A lower bound worked in full for HPCHCHPH with its P1–C1–C2–P2 dihedral at 120°, (4e, 4o)

The model geometry is planar C2h, with these bond lengths in Å: C1–P1, C2–P2 1.70; C1–C2 1.43; P1–H1, P2–H4 1.43; C1–H2, C2–H3 1.09. Angles: P1–C1–C2 122°, H2–C1–C2 117°, H1–P1–C1 97°. Dihedrals: P1–C1–C2–P2 180°, H1–P1–C1–C2 180°. From there the two halves turn rigidly about C1–C2, until the dihedral P1–C1–C2–P2 is 120°. H is the Coulomb Hamiltonian of 4 electrons in the 4 natural orbitals of a ¹A CASSCF/6-31G solution, with 21 inner orbitals (11 a, 10 b) kept full.

Orbitals (C2 labels; main atomic weights):
1 (a): π(C–P, C–C); C 2p 56%, P 3p 44%
2 (b): π(C–P); P 3p 62%, C 2p 37%
3 (a): π*(C–P); P 3p 57%, C 2p 42%
4 (b): π*(C–P, C–C); C 2p 60%, P 3p 38%

With E_pq = Σ_σ a†_pσ a_qσ, and leaving out the constant energy of the nuclei and inner orbitals, H = Σ h_pq E_pq + ½ Σ (pq|rs)(E_pq E_rs − δ_qr E_ps). The integrals below, rounded to whole millihartrees (mEh), define this finite model, whose lower bounds say nothing about the continuum. Those not related to them by permutation symmetry are zero.
h₁₁ = −1179, h₂₂ = −1083, h₃₃ = −953, h₄₄ = −928, h₁₃ = 119, h₂₄ = 101
(11|11) = 303, (22|22) = 275, (33|33) = 287, (44|44) = 320, (11|22) = 283, (11|33) = 289, (11|44) = 307, (22|33) = 277, (22|44) = 286, (33|44) = 298
(12|12) = 89, (13|13) = 69, (14|14) = 56, (23|23) = 59, (24|24) = 66, (34|34) = 93
(11|13) = −49, (11|24) = −48, (12|14) = −10, (12|23) = 24, (12|34) = 88, (13|22) = −23, (13|24) = 67, (13|33) = −32, (13|44) = −56, (14|23) = 50, (14|34) = −15, (22|24) = −23, (23|34) = 19, (24|33) = −30, (24|44) = −55

Enclose its lowest singlet energy E by a trial state and a certificate short enough to check.

Energy bounds are rounded outwards (lower ones down, upper ones up), and floors on eigenvalues and the certificate's constant are rounded down. Gaps come from the printed energies.

The determinant Φ with occupations |2200⟩ has E₀ = 2h₁₁ + 2h₂₂ + (11|11) + (22|22) + 4(11|22) − 2(12|12) = −2992. These orthogonal functions have its spin:
E₃₁E₄₂Φ, with squared norm 4 and coupling to Φ 4(13|24) − 2(14|23) = 168
E₃₂²Φ/2, with coupling to Φ (23|23) = 59, lies −2h₂₂ + 2h₃₃ − (22|22) + (33|33) − 4(11|22) + 4(11|33) + 2(12|12) − 2(13|13) = 336 above it
E₄₁²Φ/2, with coupling to Φ (14|14) = 56
E₃₁²E₄₂²Φ/4, with coupling to Φ 0
E₃₁²Φ/2, with coupling to Φ (13|13) = 69
On Φ and these, H − E₀ has the lower triangle [0; 168, 2302; 59, −276, 336; 56, −276, 0, 577; 0, 168, 56, 59, 843; 69, 92, 89, 93, 66, 472]. The coefficients 1, −0.11, −0.23, −0.14, 0.05, −0.06 give E ≤ −2992 − 48.9067/1.127 ≤ −3035.39. Full CI, which is numerically exact, gives E ≤ −3059.301, so the correlation energy E₀ − E is 67.301 mEh.

On 4 electrons, H is a sum over pairs of K = (h + h′)/3 + v, where h and h′ act on the pair's two electrons and v is their repulsion. A singlet has on average 3 singlet and 3 triplet pairs. Each costs at least K's lowest eigenvalue for its spin (the D condition). The normalized pair 11 has 2×(−1179)/3 + 303 = −483.0, and 12 has (−1179 − 1083)/3 + 283 ± 89. Here are K's blocks, as rounded lower triangles, each with a floor on its eigenvalues that was proved by exact elimination.
Singlet 11, 13, 22, 24, 33, 44: [−483.0; −13.2, −352.7; 89.0, 33.9, −447.0; −14.1, 138.0, 15.1, −318.3; 69.0, 10.8, 59.0, 26.9, −348.3; 56.0, −21.2, 66.0, −30.2, 93.0, −298.7] ≥ −562.6
Singlet 12, 14, 23, 34: [−382.0; −24.3, −339.3; 40.7, 155.0, −342.7; 117.0, −31.3, 22.7, −236.0] ≥ −512.4
Triplet 12, 14, 23, 34: [−560.0; −4.3, −451.3; 7.3, 21.0, −460.7; 17.0, −1.3, 15.3, −422.0] ≥ −562.7
Triplet 13, 24: [−490.7; 38.0, −450.3] ≥ −513.6
So E ≥ −3×562.6 − 3×562.7 = −3375.9, a gap of 470% of the correlation energy.

Holes give the Q condition. The full shell has the Fock elements F₁₁ = −1179 + 303 + 2×283 − 89 + 2×289 − 69 + 2×307 − 56 = 668, F₂₂ = −1083 + 275 + 2×283 − 89 + 2×277 − 59 + 2×286 − 66 = 670, F₃₃ = −953 + 287 + 2×289 − 69 + 2×277 − 59 + 2×298 − 93 = 841, F₄₄ = −928 + 320 + 2×307 − 56 + 2×286 − 66 + 2×298 − 93 = 959, F₁₃ = −129 and F₂₄ = −142, and the energy tr(h + F) = −1005. Its 4 holes have −F for h and the same repulsion, and form 3 singlet and 3 triplet pairs.
Singlet 11, 13, 22, 24, 33, 44: [−142.3; −8.5, −145.0; 89.0, 33.9, −171.7; −14.1, 138.0, 34.4, −191.0; 69.0, 15.6, 59.0, 26.9, −273.7; 56.0, −21.2, 66.0, −10.8, 93.0, −319.3] ≥ −398.3
Singlet 12, 14, 23, 34: [−74.0; −10.7, −179.3; 44.0, 155.0, −167.7; 117.0, −28.0, 36.3, −209.0] ≥ −343.9
Triplet 12, 14, 23, 34: [−252.0; 9.3, −291.3; 4.0, 21.0, −285.7; 17.0, 2.0, 1.7, −395.0] ≥ −397.1
Triplet 13, 24: [−283.0; 38.0, −323.0] ≥ −346.0
So E ≥ −1005 − 3×398.3 − 3×397.1 = −3391.2, a gap of 493%.

Subtracting squares first does better. Let γ_pq = ⟨E_pq⟩ and Γ_pq,rs = Σ_στ ⟨a†_pσ a†_qτ a_sτ a_rσ⟩ = Γ_qp,sr = Γ_rs,pq in a real state, so that ⟨H⟩ = Σ h_pq γ_pq + ½ Σ (pr|qs) Γ_pq,rs. ‖B‖² is ⟨B†B⟩ summed over any spin components, P†_pq = a†_p↑a†_q↓ + a†_q↑a†_p↓ (one term if p = q), and T†_pq creates a normalized triplet pair.
s₁ = ‖P†₁₂ + 0.28P†₃₄ + 0.27P†₂₃‖² = 2.3026 − γ₁₁ − 1.0729γ₂₂ − 0.1513γ₃₃ − 0.0784γ₄₄ − 0.54γ₁₃ − 0.1512γ₂₄ + Γ₁₂,₁₂ + Γ₁₂,₂₁ + 0.0729Γ₂₃,₂₃ + 0.0729Γ₂₃,₃₂ + 0.0784Γ₃₄,₃₄ + 0.0784Γ₃₄,₄₃ + 0.54Γ₁₂,₂₃ + 0.54Γ₁₂,₃₂ + 0.56Γ₁₂,₃₄ + 0.56Γ₁₂,₄₃ + 0.1512Γ₂₃,₃₄ + 0.1512Γ₂₃,₄₃
s₂ = ‖P†₁₁ + 0.82P†₂₂ + 0.26P†₃₃ + 0.25P†₄₄‖² = 1.8025 − γ₁₁ − 0.6724γ₂₂ − 0.0676γ₃₃ − 0.0625γ₄₄ + 0.5Γ₁₁,₁₁ + 0.3362Γ₂₂,₂₂ + 0.0338Γ₃₃,₃₃ + 0.03125Γ₄₄,₄₄ + 0.82Γ₁₁,₂₂ + 0.26Γ₁₁,₃₃ + 0.25Γ₁₁,₄₄ + 0.2132Γ₂₂,₃₃ + 0.205Γ₂₂,₄₄ + 0.065Γ₃₃,₄₄
s₃ = ‖E₁₃ + 0.69E₂₄ + 0.33E₄₂ + 0.28E₃₁‖² = 0.0784γ₁₁ + 0.1089γ₂₂ + γ₃₃ + 0.4761γ₄₄ + 1.0784Γ₁₃,₃₁ + 0.585Γ₂₄,₄₂ + 0.56Γ₁₁,₃₃ + 1.0464Γ₁₂,₃₄ + 1.5648Γ₁₄,₃₂ + 0.4554Γ₂₂,₄₄
s₄ = ‖T†₁₃ + 0.49T†₂₄‖² = 3.7203 − 1.5γ₁₁ − 0.36015γ₂₂ − 1.5γ₃₃ − 0.36015γ₄₄ + 0.5Γ₁₃,₁₃ − 0.5Γ₁₃,₃₁ + 0.12005Γ₂₄,₂₄ − 0.12005Γ₂₄,₄₂ + 0.49Γ₁₃,₂₄ − 0.49Γ₁₃,₄₂
s₅ = ‖P†₁₃ + 0.9P†₂₄ + 0.33P†₂₂ − 0.17P†₁₁‖² = 3.7578 − 1.0289γ₁₁ − 0.9189γ₂₂ − γ₃₃ − 0.81γ₄₄ + 0.34γ₁₃ − 0.594γ₂₄ + 0.01445Γ₁₁,₁₁ + Γ₁₃,₁₃ + Γ₁₃,₃₁ + 0.05445Γ₂₂,₂₂ + 0.81Γ₂₄,₂₄ + 0.81Γ₂₄,₄₂ − 0.34Γ₁₁,₁₃ − 0.0561Γ₁₁,₂₂ − 0.306Γ₁₁,₂₄ + 0.66Γ₁₃,₂₂ + 1.8Γ₁₃,₂₄ + 1.8Γ₁₃,₄₂ + 0.594Γ₂₂,₂₄
s₆ = ‖E₂₃ + 0.36E₁₂ + 0.27E₄₃ + 0.2E₃₂‖² = 0.1696γ₂₂ + 1.0729γ₃₃ + 0.1296Γ₁₂,₂₁ + 1.04Γ₂₃,₃₂ + 0.0729Γ₃₄,₄₃ + 0.144Γ₁₂,₂₃ + 0.72Γ₁₃,₂₂ + 0.1944Γ₁₃,₂₄ + 0.4Γ₂₂,₃₃ + 0.54Γ₂₃,₃₄ + 0.108Γ₂₄,₃₃
s₇ = ‖P†₁₁ + 0.41P†₁₃ − 0.29P†₂₂ − 0.16P†₂₄‖² = 1.4715 − 1.1681γ₁₁ − 0.1097γ₂₂ − 0.1681γ₃₃ − 0.0256γ₄₄ − 0.82γ₁₃ − 0.0928γ₂₄ + 0.5Γ₁₁,₁₁ + 0.1681Γ₁₃,₁₃ + 0.1681Γ₁₃,₃₁ + 0.04205Γ₂₂,₂₂ + 0.0256Γ₂₄,₂₄ + 0.0256Γ₂₄,₄₂ + 0.82Γ₁₁,₁₃ − 0.29Γ₁₁,₂₂ − 0.32Γ₁₁,₂₄ − 0.2378Γ₁₃,₂₂ − 0.1312Γ₁₃,₂₄ − 0.1312Γ₁₃,₄₂ + 0.0928Γ₂₂,₂₄
s₈ = ‖P†₁₂ − 0.98P†₁₄ + 0.29P†₃₄‖² = 4.089 − 1.9604γ₁₁ − γ₂₂ − 0.0841γ₃₃ − 1.0445γ₄₄ + 0.5684γ₁₃ + 1.96γ₂₄ + Γ₁₂,₁₂ + Γ₁₂,₂₁ + 0.9604Γ₁₄,₁₄ + 0.9604Γ₁₄,₄₁ + 0.0841Γ₃₄,₃₄ + 0.0841Γ₃₄,₄₃ − 1.96Γ₁₂,₁₄ + 0.58Γ₁₂,₃₄ − 1.96Γ₁₂,₄₁ + 0.58Γ₁₂,₄₃ − 0.5684Γ₁₄,₃₄ − 0.5684Γ₁₄,₄₃

In ⟨H⟩ − 78.7s₁ − 106.5s₂ − 32s₃ − 49.9s₄ − 45s₅ − 28s₆ − 12s₇ − 6.8s₈, these coefficients change:
constant: −2.3026×78.7 − 1.8025×106.5 − 3.7203×49.9 − 3.7578×45 − 1.4715×12 − 4.089×6.8 ≥ −773.39
γ₁₁: −1179 + 78.7 + 106.5 − 0.0784×32 + 1.5×49.9 + 1.0289×45 + 1.1681×12 + 1.9604×6.8 ≈ −847.81
γ₂₂: −1083 + 1.0729×78.7 + 0.6724×106.5 − 0.1089×32 + 0.36015×49.9 + 0.9189×45 − 0.1696×28 + 0.1097×12 + 6.8 ≈ −867.75
γ₃₃: −953 + 0.1513×78.7 + 0.0676×106.5 − 32 + 1.5×49.9 + 45 − 1.0729×28 + 0.1681×12 + 0.0841×6.8 ≈ −873.5
γ₄₄: −928 + 0.0784×78.7 + 0.0625×106.5 − 0.4761×32 + 0.36015×49.9 + 0.81×45 + 0.0256×12 + 1.0445×6.8 ≈ −868.58
γ₁₃: 238 + 0.54×78.7 − 0.34×45 + 0.82×12 − 0.5684×6.8 ≈ 271.17
γ₂₄: 202 + 0.1512×78.7 + 0.594×45 + 0.0928×12 − 1.96×6.8 ≈ 228.42
Γ₁₁,₁₁: 151.5 − 0.5×106.5 − 0.01445×45 − 0.5×12 ≈ 91.6
Γ₁₂,₁₂: 283 − 78.7 − 6.8 = 197.5
Γ₁₂,₂₁: 89 − 78.7 − 0.1296×28 − 6.8 ≈ −0.13
Γ₁₃,₁₃: 289 − 0.5×49.9 − 45 − 0.1681×12 ≈ 217.03
Γ₁₃,₃₁: 69 − 1.0784×32 + 0.5×49.9 − 45 − 0.1681×12 ≈ 12.42
Γ₁₄,₁₄: 307 − 0.9604×6.8 ≈ 300.47
Γ₁₄,₄₁: 56 − 0.9604×6.8 ≈ 49.47
Γ₂₂,₂₂: 137.5 − 0.3362×106.5 − 0.05445×45 − 0.04205×12 ≈ 98.74
Γ₂₃,₂₃: 277 − 0.0729×78.7 ≈ 271.26
Γ₂₃,₃₂: 59 − 0.0729×78.7 − 1.04×28 ≈ 24.14
Γ₂₄,₂₄: 286 − 0.12005×49.9 − 0.81×45 − 0.0256×12 ≈ 243.25
Γ₂₄,₄₂: 66 − 0.585×32 + 0.12005×49.9 − 0.81×45 − 0.0256×12 ≈ 16.51
Γ₃₃,₃₃: 143.5 − 0.0338×106.5 ≈ 139.9
Γ₃₄,₃₄: 298 − 0.0784×78.7 − 0.0841×6.8 ≈ 291.26
Γ₃₄,₄₃: 93 − 0.0784×78.7 − 0.0729×28 − 0.0841×6.8 ≈ 84.22
Γ₄₄,₄₄: 160 − 0.03125×106.5 ≈ 156.67
Γ₁₁,₁₃: −98 + 0.34×45 − 0.82×12 = −92.54
Γ₁₁,₂₂: 89 − 0.82×106.5 + 0.0561×45 + 0.29×12 ≈ 7.67
Γ₁₁,₂₄: −20 + 0.306×45 + 0.32×12 = −2.39
Γ₁₁,₃₃: 69 − 0.26×106.5 − 0.56×32 = 23.39
Γ₁₁,₄₄: 56 − 0.25×106.5 ≈ 29.38
Γ₁₂,₁₄: −96 + 1.96×6.8 ≈ −82.67
Γ₁₂,₂₃: 48 − 0.54×78.7 − 0.144×28 = 1.47
Γ₁₂,₃₂: −46 − 0.54×78.7 ≈ −88.5
Γ₁₂,₃₄: 134 − 0.56×78.7 − 1.0464×32 − 0.58×6.8 ≈ 52.5
Γ₁₂,₄₁: −20 + 1.96×6.8 ≈ −6.67
Γ₁₂,₄₃: 100 − 0.56×78.7 − 0.58×6.8 ≈ 51.98
Γ₁₃,₂₂: 48 − 0.66×45 − 0.72×28 + 0.2378×12 ≈ 0.99
Γ₁₃,₂₄: 176 − 0.49×49.9 − 1.8×45 − 0.1944×28 + 0.1312×12 ≈ 66.68
Γ₁₃,₄₂: 100 + 0.49×49.9 − 1.8×45 + 0.1312×12 ≈ 45.03
Γ₁₄,₃₂: 134 − 1.5648×32 ≈ 83.93
Γ₁₄,₃₄: −112 + 0.5684×6.8 ≈ −108.13
Γ₁₄,₄₃: −30 + 0.5684×6.8 ≈ −26.13
Γ₂₂,₂₄: −46 − 0.594×45 − 0.0928×12 ≈ −73.84
Γ₂₂,₃₃: 59 − 0.2132×106.5 − 0.4×28 ≈ 25.09
Γ₂₂,₄₄: 66 − 0.205×106.5 − 0.4554×32 ≈ 29.59
Γ₂₃,₃₄: 38 − 0.1512×78.7 − 0.54×28 ≈ 10.98
Γ₂₃,₄₃: −60 − 0.1512×78.7 ≈ −71.9
Γ₂₄,₃₃: 38 − 0.108×28 ≈ 34.98
Γ₃₃,₄₄: 93 − 0.065×106.5 ≈ 86.08
Sharing each, unrounded, among its equal moments gives new integrals, and a new K.
Singlet 11, 13, 22, 24, 33, 44: [−382.01; −1.52, −344.31; 7.67, 0.70, −381.02; −1.69, 55.85, 1.62, −319.01; 23.39, 18.66, 25.09, 24.73, −302.53; 29.38, −21.21, 29.59, −23.94, 86.08, −265.71] ≥ −389.51
Singlet 12, 14, 23, 34: [−374.48; −6.60, −222.19; 1.68, 129.96, −285.01; 52.24, −21.94, 7.61, −205.22] ≥ −389.49
Triplet 12, 14, 23, 34: [−374.22; 0.07, −321.13; −0.21, 46.04, −333.29; 0.26, 4.20, 3.37, −373.65] ≥ −374.40
Triplet 13, 24: [−369.16; 10.83, −352.04] ≥ −374.41
So E ≥ −773.39 − 3×389.51 − 3×374.41 = −3065.15, a gap of 8.7%, and with the short trial state −3065.15 ≤ E ≤ −3035.39.

What each square buys, with the weights optimized afresh each time:
square | E ≥ with those up to it | E ≥ with all but it
s₁ | −3235.0 | −3181.8
s₂ | −3150.3 | −3213.3
s₃ | −3119.9 | −3102.6
s₄ | −3094.3 | −3101.2
s₅ | −3077.2 | −3082.2
s₆ | −3073.9 | −3074.7
s₇ | −3071.4 | −3071.6
s₈ | −3064.3 | −3071.4

A semidefinite program over all squares of aa, a†a† and a†a (DQG) certifies −3060.211 (a gap of 1.4%, in 0.02 s). Adding T1 and T2′, the sums of two squares of cubic operators whose three-electron terms cancel, gives −3059.302 (exact but for rounding).